Density-matrix bounds for bromoacetylene (HCCBr) as the C1–C2 bond stretches, (8e, 8o)

The model geometry is linear, with these bond lengths in Å: C1–C2 1.21; C2–Br 1.78; C1–H 1.07. From there C1–C2 is set to r = 1, 1.21, 1.5, 1.8, 2.1, 2.4 and 3 Å, the pieces moving rigidly. At each point H is the Coulomb Hamiltonian of 8 electrons in the 8 natural orbitals of a ¹A₁ CASSCF/cc-pVDZ solution, with 20 inner orbitals (11 a₁, 1 a₂, 4 b₁, 4 b₂) kept full. This finite model is defined by its integrals in double precision, and its lower bounds say nothing about the continuum.

Orbitals at 1.21 Å (C2v labels; main atomic weights):
1 (a₁): σ(C1–C2); C1 2s 35%, C2 2p 25%, C2 2s 24%
2 (a₁): σ(C1–H); C1 2p 45%, H 1s 38%
3 (b₁), 4 (b₂): π(C1–C2); C1 2p 50%, C2 2p 49%
5 (b₁), 6 (b₂): π*(C1–C2); C1 2p 49%, C2 2p 47%
7 (a₁): σ*(C1–C2, C1–H); C1 2s 46%, H 1s 29%
8 (a₁): σ*(C1–C2, C1–H); C1 2p 38%, H 1s 28%, C2 2s 25%

E(r) is H's lowest singlet eigenvalue, in millihartree (mEh) from −2648.615 hartree. The correlation energy will mean its depth below the restricted Hartree–Fock solution of H that is reached from Φ, the closed-shell determinant of these orbitals with most weight in that state. How do the lower bounds hold up along this path, and do MP2 or coupled cluster fall below them?

Energy bounds are rounded outwards (lower ones down, upper ones up), and MP2, CCSD and CCSD(T) energies towards E. The bounds' gaps, and the percentages that follow, come from the printed numbers.

⟨H⟩ is linear in the one- and two-electron density matrices (the moments), so its minimum under conditions that every state obeys is a lower bound, here certified in interval arithmetic. The minimizing moments are called the optimum. With annihilators a, occupations n = a†a and their total N, ⟨B†B⟩ ≥ 0 for any linear combination B of monomials aa (D), a†a† (Q) or a†a (G). For aaa (T1) or a†aa (T2), the three-electron terms cancel in ⟨B†B + BB†⟩ ≥ 0. The moments are spin-invariant, and obey the sum rules ⟨X(N − 8)⟩ = ⟨XS_z⟩ = 0 for X = 1 or a†a.

Full CI gives the trial state Ψ (¹A₁), which is numerically exact, so the gaps below are the lower bounds' own slack.
r | natural occupations | weight of Φ | correlation energy | E ≤
1 Å | 1.99 1.98 1.96 1.96 0.04 0.04 0.02 0.01 | 0.95 | 101 | 18.055
1.21 Å | 1.98 1.98 1.94 1.94 0.06 0.06 0.03 0.01 | 0.92 | 129 | −128.319
1.5 Å | 1.98 1.96 1.87 1.87 0.13 0.13 0.05 0.02 | 0.85 | 179 | −46.14
1.8 Å | 1.98 1.90 1.71 1.71 0.29 0.29 0.12 0.02 | 0.69 | 245 | 87.61
2.1 Å | 1.98 1.76 1.43 1.43 0.56 0.56 0.27 0.02 | 0.43 | 288 | 177.56
2.4 Å | 1.98 1.55 1.22 1.22 0.76 0.76 0.50 0.02 | 0.24 | 338 | 219.33
3 Å | 1.98 1.94 1.92 1.10 0.90 0.07 0.06 0.02 | 0.51 | 240 | 190.912

Lower bounds, with each gap as a share of the correlation energy:
r | DQ | DQG | DQG+T1 | DQG+T1+T2
1 Å | −422 (436%) | 6.81 (11%) | 14.93 (3.1%) | 17.664 (0.39%)
1.21 Å | −733 (469%) | −143.09 (11%) | −133.44 (4.0%) | −129.169 (0.66%)
1.5 Å | −982 (523%) | −67.7 (12%) | −55.72 (5.4%) | −48.34 (1.2%)
1.8 Å | −1306 (569%) | 60.7 (11%) | 74.00 (5.6%) | 83.39 (1.7%)
2.1 Å | −1494 (580%) | 147.3 (11%) | 162.62 (5.2%) | 173.26 (1.5%)
2.4 Å | −1623 (545%) | 189.1 (8.9%) | 202.87 (4.9%) | 214.17 (1.5%)
3 Å | −1695 (786%) | 174.30 (6.9%) | 187.30 (1.5%) | 190.702 (0.088%)
mean seconds | 0.2 | 0.3 | 0.6 | 3.4

Next is the DQG optimum, uncertified. An eigenvalue is the least value of a condition's mean square over B with coefficients of norm 1 (– if above −10⁻⁵). At 2.4 Å another singlet is so close that the optimum may resemble a mixture of states.
r | DQG gap | largest difference from Ψ's occupations | T1 eigenvalue | T2 eigenvalue | gap closed by T1
1 Å | 11.245 | 0.0048 | −0.0048 | −0.0070 | 72%
1.21 Å | 14.771 | 0.0085 | −0.0073 | −0.010 | 65%
1.5 Å | 21.56 | 0.017 | −0.011 | −0.014 | 56%
1.8 Å | 26.91 | 0.020 | −0.023 | −0.028 | 49%
2.1 Å | 30.26 | 0.064 | −0.052 | −0.075 | 51%
2.4 Å | 30.23 | 0.28 | −0.10 | −0.10 | 46%
3 Å | 16.612 | 0.039 | −0.032 | −0.041 | 78%

At 1.21 Å, Ψ has the leading weights |22220000⟩ 0.922, |22111100⟩ 0.018, |22022000⟩ 0.015 (digits are occupations of that point's natural orbitals, in order). The DQG optimum violates T1, for example on orbitals 2 [σ(C1–H)] and 7, 8 [σ*(C1–C2, C1–H)]. Take B₁ = a₈↓a₈↑a₂↑ and B₂ = a₇↓a₇↑a₂↑ (braces are anticommutators).
rounded mean of | Ψ | DQG
{B₁†, B₁} = n₂↑n₈↑n₈↓ + (1−n₂↑)(1−n₈↑)(1−n₈↓) = 1 − n₂↑ − n₈↑ − n₈↓ + n₂↑n₈↑ + n₂↑n₈↓ + n₈↑n₈↓ | 0.0042 | 0.0017
{B₂†, B₂} = n₂↑n₇↑n₇↓ + (1−n₂↑)(1−n₇↑)(1−n₇↓) | 0.0054 | 0.0009
{B₁†, B₂} = [n₂↑ + (1−n₂↑)]a†₈↑a†₈↓a₇↓a₇↑ = a†₈↑a†₈↓a₇↓a₇↑ | 0.0028 | 0.0036
In the last column the cross term's size exceeds the Cauchy–Schwarz limit √(0.0017×0.0009) = 0.0012. For B = B₁ − B₂, ⟨B†B + BB†⟩ = 0.0017 + 0.0009 − 2×0.0036 = −0.0046, against 0.0040 in Ψ. Alone, this 2×2 block gives E ≥ −142.89, closing 1.4% of the gap.

That optimum also violates T2, for example on orbitals 2 [σ(C1–H)], 3 [π(C1–C2)], 5 [π*(C1–C2)] and 8 [σ*(C1–C2, C1–H)]. Take B₁ = a†₈↓a₅↓a₂↑ and B₂ = a†₂↓a₃↓a₂↑.
rounded mean of | Ψ | DQG
{B₁†, B₁} = n₂↑n₅↓(1−n₈↓) + (1−n₂↑)(1−n₅↓)n₈↓ = n₈↓ + n₂↑n₅↓ − n₂↑n₈↓ − n₅↓n₈↓ | 0.0327 | 0.0347
{B₂†, B₂} = n₂↑(1−n₂↓)n₃↓ + (1−n₂↑)n₂↓(1−n₃↓) | 0.0034 | 0.0008
{B₁†, B₂} = [n₂↑ + (1−n₂↑)]a†₂↓a†₅↓a₈↓a₃↓ = a†₂↓a†₅↓a₈↓a₃↓ | −0.0072 | −0.0097
In the last column the cross term's size exceeds the Cauchy–Schwarz limit √(0.0347×0.0008) = 0.0053. For B = B₁ + 3B₂, ⟨B†B + BB†⟩ = 0.0347 + 9×0.0008 − 6×0.0097 = −0.0163, against 0.0201 in Ψ. Alone, this 2×2 block gives E ≥ −143.00, closing 0.6% of the gap.

At 2.1 Å, where the DQG gap is largest in mEh, Ψ has the leading weights |22220000⟩ 0.427, |22111100⟩ 0.115, |22022000⟩ 0.105. The DQG optimum violates T1, for example on orbitals 3 [π(C1–C2)], 5 [π*(C1–C2)] and 7 [σ*(C1–C2)]. Take B₁ = a₇↓a₇↑a₅↑ and B₂ = a₅↑a₃↓a₃↑.
rounded mean of | Ψ | DQG
{B₁†, B₁} = n₅↑n₇↑n₇↓ + (1−n₅↑)(1−n₇↑)(1−n₇↓) = 1 − n₅↑ − n₇↑ − n₇↓ + n₅↑n₇↑ + n₅↑n₇↓ + n₇↑n₇↓ | 0.618 | 0.649
{B₂†, B₂} = n₃↑n₃↓n₅↑ + (1−n₃↑)(1−n₃↓)(1−n₅↑) | 0.007 | −0.002
{B₁†, B₂} = [n₅↑ + (1−n₅↑)]a†₇↑a†₇↓a₃↓a₃↑ = a†₇↑a†₇↓a₃↓a₃↑ | −0.059 | −0.136
The last column's −0.002 for B₂ is already impossible, and the cross term makes it worse. For B = B₁ + 3B₂, ⟨B†B + BB†⟩ = 0.649 − 9×0.002 − 6×0.136 = −0.185, against 0.327 in Ψ. Alone, this 2×2 block gives E ≥ 147.6, closing 1.0% of the gap.

That optimum also violates T2, for example on orbitals 2 [σ(C1–C2)] and 3, 4 [π(C1–C2)]. For B = a†₂↓a₄↑a₃↑, {B†, B} = (1−n₂↓)n₃↑n₄↑ + n₂↓(1−n₃↑)(1−n₄↑) = n₂↓ − n₂↓n₃↑ − n₂↓n₄↑ + n₃↑n₄↑ has the mean 0.069 in Ψ, but −0.024 in that optimum. Alone, this inequality gains next to nothing.

At 3 Å, Ψ has the leading weights |22220000⟩ 0.508, |22202000⟩ 0.416, |22020200⟩ 0.015. The DQG optimum violates T2, for example on orbitals 4 [π(C1–C2)], 5 [π*(C1–C2)] and 7 [C2 2pπ]. Take B₁ = a†₇↓a₇↑a₄↑ and B₂ = a†₇↓a₇↑a₅↑.
rounded mean of | Ψ | DQG
{B₁†, B₁} = n₄↑n₇↑(1−n₇↓) + (1−n₄↑)(1−n₇↑)n₇↓ = n₇↓ + n₄↑n₇↑ − n₄↑n₇↓ − n₇↑n₇↓ | 0.001 | 0.003
{B₂†, B₂} = n₅↑n₇↑(1−n₇↓) + (1−n₅↑)(1−n₇↑)n₇↓ | 0.001 | −0.002
{B₁†, B₂} = [n₇↑(1−n₇↓) − (1−n₇↑)n₇↓]a†₄↑a₅↑ = (n₇↑ − n₇↓)a†₄↑a₅↑ | 0.000 | 0.020
The last column's −0.002 for B₂ is already impossible, and the cross term makes it worse. For B = B₁ − B₂, ⟨B†B + BB†⟩ = 0.003 − 0.002 − 2×0.020 = −0.039, against 0.002 in Ψ. Alone, this 2×2 block, the better of two tried, gives E ≥ 175.61, closing 7.9% of the gap.

MP2, CCSD (iterated from the CISD amplitudes) and CCSD(T) are floating-point values for the same H, on the restricted Hartree–Fock solution that Φ relaxes to. A value below a lower bound is marked with the first rung that shows it. A ? means that the printed bounds do not decide. Unmarked values lie above E.
r | HOMO–LUMO gap (hartree) | MP2 | CCSD | CCSD(T)
1 Å | 1.00 | 32.6 | 18.67 | 18.50
1.21 Å | 0.76 | −114.3 | −126.85 | −127.14
1.5 Å | 0.55 | −37.9 | −42.2 | −42.7
1.8 Å | 0.44 | 180.8 | 96.0 | 70.2 < DQG+T1
2.1 Å | 0.35 | 389.9 | 202.8 | 36.4 < DQG
2.4 Å | 0.25 | 489.7 | 282.7 | 53.0 < DQG
3 Å | 0.18 | 285.8 | 190.837 ? | 190.51 < DQG+T1+T2
CCSD(T) is below this H's exact energy at 1.8 Å, 2.1 Å, 2.4 Å and 3 Å, at 2.4 Å by at least 214.17 − 53.0 = 161.17 mEh (48% of the correlation energy).

One point's lower bound and another's upper bound enclose E(3 Å) − E(1.21 Å), which the trial energies put at 319.231.
conditions | at least | at most | width over that
DQG | 174.30 − (−128.319) = 302.619 | 190.912 − (−143.09) = 334.002 | 9.8%
DQG+T1 | 187.30 − (−128.319) = 315.619 | 190.912 − (−133.44) = 324.352 | 2.7%
DQG+T1+T2 | 190.702 − (−128.319) = 319.021 | 190.912 − (−129.169) = 320.081 | 0.33%
DQG proves that 1.21 Å is the lowest of these points in this orbital space, whereas DQ cannot rule out 1 Å, 1.5 Å, 1.8 Å, 2.1 Å, 2.4 Å or 3 Å.